Lowest level of a polyomino of 15 squares with hard, attractive and free walls

· · · A · ·
B C D E F G
· H I J · ·
· K L M · ·
N O · · · ·

In the union of these 15 unit squares, a particle has the energy ∫|∇ψ|² + ∮αψ², so that ∂ψ/∂n + αψ = 0 on the boundary. Here α = 0 (free, or Neumann) along the left of B and the left of HK; α = −0.5 along the top of N, the right of JM and the top of A; and α = ∞ (hard, ψ = 0) on every other wall. Bound the lowest eigenvalue λ, in the continuum, and decide its sign. Which shared edges matter most to the lower bound?

Bounds are rounded outwards (lower ones down, upper ones up). Gaps and losses come from the printed numbers.

Along a straight run of squares, the energy per unit probability is at least the lowest level of an interval with the same length and end coefficients.

direction | runs | length | α at the ends | level ≥
along x | A | 1 | ∞, ∞ | 9.869
along x | BCDEFG | 6 | 0, ∞ | 0.068
along x | HIJ, KLM | 3 | −0.5, 0 | −0.293
along x | NO | 2 | ∞, ∞ | 2.467
along y | AEJM | 4 | −0.5, ∞ | −0.230
along y | B, F, G | 1 | ∞, ∞ | 9.869
along y | CHKO | 4 | ∞, ∞ | 0.616
along y | DIL | 3 | ∞, ∞ | 1.096
along y | N | 1 | −0.5, ∞ | 1.358

No square's two runs are cheaper than J's, so slicing gives λ ≥ −0.523.

From above, try a piecewise bilinear ψ with these corner values:

 ·  ·  ·  0  0  ·  ·
 0  0  0  0  0  0  0
 0  0 13 14  0  0  0
 · 15 15 15 20  ·  ·
 0  7  0  0  0  ·  ·
 0  0  0  ·  ·  ·  ·

Summed over A to O, ∫|∇ψ|² = (0 + 0 + 676 + 1096 + 784 + 0 + 0 + 856 + 16 + 1144 + 916 + 1350 + 1900 + 196 + 196)/6 = 4565/3 and ∫ψ² = (0 + 0 + 676 + 2188 + 784 + 0 + 0 + 4546 + 7318 + 5884 + 3526 + 2700 + 3700 + 196 + 196)/36 = 15857/18. The integral of ψ² is 283 where α = −0.5. So λ ≤ 24843/15857 ≤ 1.567.

Hersch's method gives each shared edge its own number p, and adds p∫ψ² over that edge to the energy on one side and −p∫ψ² on the other, which changes nothing in total. Each square then separates into intervals with these Robin coefficients at their ends (α at walls), and λ is at least the lowest square's level. The table gives each interval's two coefficients and its ground state, with rounded constants and coordinates measured within the square, and adds up the exact levels, each rounded down.

square | x ends: ground state | y ends: ground state | level ≥
A | (∞, ∞): sin(πx) | (−2.9, −0.5): cosh(2.92(1−y) − 0.17) | 9.869 − 8.549 = 1.320
B | (0, −2.9): cosh(2.92x) | (∞, ∞): sin(πy) | −8.510 + 9.869 = 1.359
C | (2.9, −0.2): sin(1.04x + 0.34) | (−1, ∞): (1−y) | 1.075
D | (0.2, −0.3): cosh(0.407x + 0.54) | (−0.6, ∞): sin(1.05(1−y)) | −0.166 + 1.108 = 0.942
E | (0.3, 2.9): sin(1.35(1−x) + 0.44) | (−1.1, 2.9): sinh(0.942(1−y) + 0.34) | 1.829 − 0.887 = 0.942
F | (−2.9, 3): sinh(2.90(1−x) + 2.0) | (∞, ∞): sin(πy) | −8.409 + 9.869 = 1.460
G | (−3, ∞): sinh(2.98(1−x)) | (∞, ∞): sin(πy) | −8.909 + 9.869 = 0.960
H | (0, −0.1): cosh(0.322x) | (0.2, 1): cos(0.990y − 0.20) | −0.104 + 0.979 = 0.875
I | (0.1, −0.2): cosh(0.352x + 0.29) | (0.5, 0.6): cos(1.00y − 0.46) | −0.125 + 1.004 = 0.879
J | (0.2, −0.5): cosh(0.666x + 0.31) | (0.5, 1.1): cos(1.16y − 0.41) | −0.444 + 1.353 = 0.909
K | (0, 0.2): cos(0.433x) | (1.9, −0.2): sin(0.908y + 0.45) | 0.187 + 0.824 = 1.011
L | (−0.2, −0.2): cosh(0.643x − 0.32) | (∞, −0.5): sin(1.17y) | −0.414 + 1.358 = 0.944
M | (0.2, −0.5): cosh(0.666x + 0.31) | (∞, −0.5): sin(1.17y) | −0.444 + 1.358 = 0.914
N | (∞, −1.1): sinh(0.553x) | (∞, −0.5): sin(1.17y) | −0.307 + 1.358 = 1.051
O | (1.1, ∞): sin(2.06(1−x)) | (∞, −1.9): sinh(1.80y) | 4.247 − 3.236 = 1.011

Hence λ ≥ 0.875, set by H. Subdividing tightens this. Each row below uses the optimal p on its grid for the lower bound, and Rayleigh–Ritz with piecewise biquadratic functions for the upper one. The best trial state's kinetic energy is 1.34. Graded parts grow as 1:3:5:… from both ends.

parts per side | numbers p | functions | lower | upper | gap/kinetic energy | time
1 | 18 | 47 | 0.925 | 1.202 | 21% | 8 ms
2 equal | 96 | 217 | 0.965 | 1.158 | 14% | 20 ms
4 graded | 432 | 917 | 1.029 | 1.117 | 6.6% | 50 ms
8 graded | 1824 | 3757 | 1.063 | 1.102 | 2.9% | 0.2 s
16 graded | 7488 | 15197 | 1.079 | 1.096 | 1.3% | 0.9 s

The attraction is too weak to pull λ below zero, which the printed certificate is the first to prove.

The undivided squares give 0.9256 with optimal p. Here one edge at a time is held at p = 0, a plain Neumann cut, and the others are re-optimized.

edge | size of its best p | λ ≥ | loss
E–J | 1.15 | 0.5430 | 0.3826
J–M | 0.52 | 0.7315 | 0.1941
K–O | 1.93 | 0.7642 | 0.1614
C–H | 1.06 | 0.7766 | 0.1490
E–F | 2.99 | 0.7792 | 0.1464
D–I | 0.57 | 0.8668 | 0.0588
A–E | 2.97 | 0.8673 | 0.0583
B–C | 2.98 | 0.8803 | 0.0453
I–L | 0.44 | 0.8843 | 0.0413
H–K | 0.29 | 0.8949 | 0.0307
D–E | 0.37 | 0.9115 | 0.0141
N–O | 1.14 | 0.9116 | 0.0140
I–J | 0.15 | 0.9161 | 0.0095
H–I | 0.18 | 0.9172 | 0.0084

No other edge costs more than the last row. The largest p, 3.01 at F–G, isn't the most needed: its two squares hold 0.1% of the best trial state, and those of E–J hold 29%.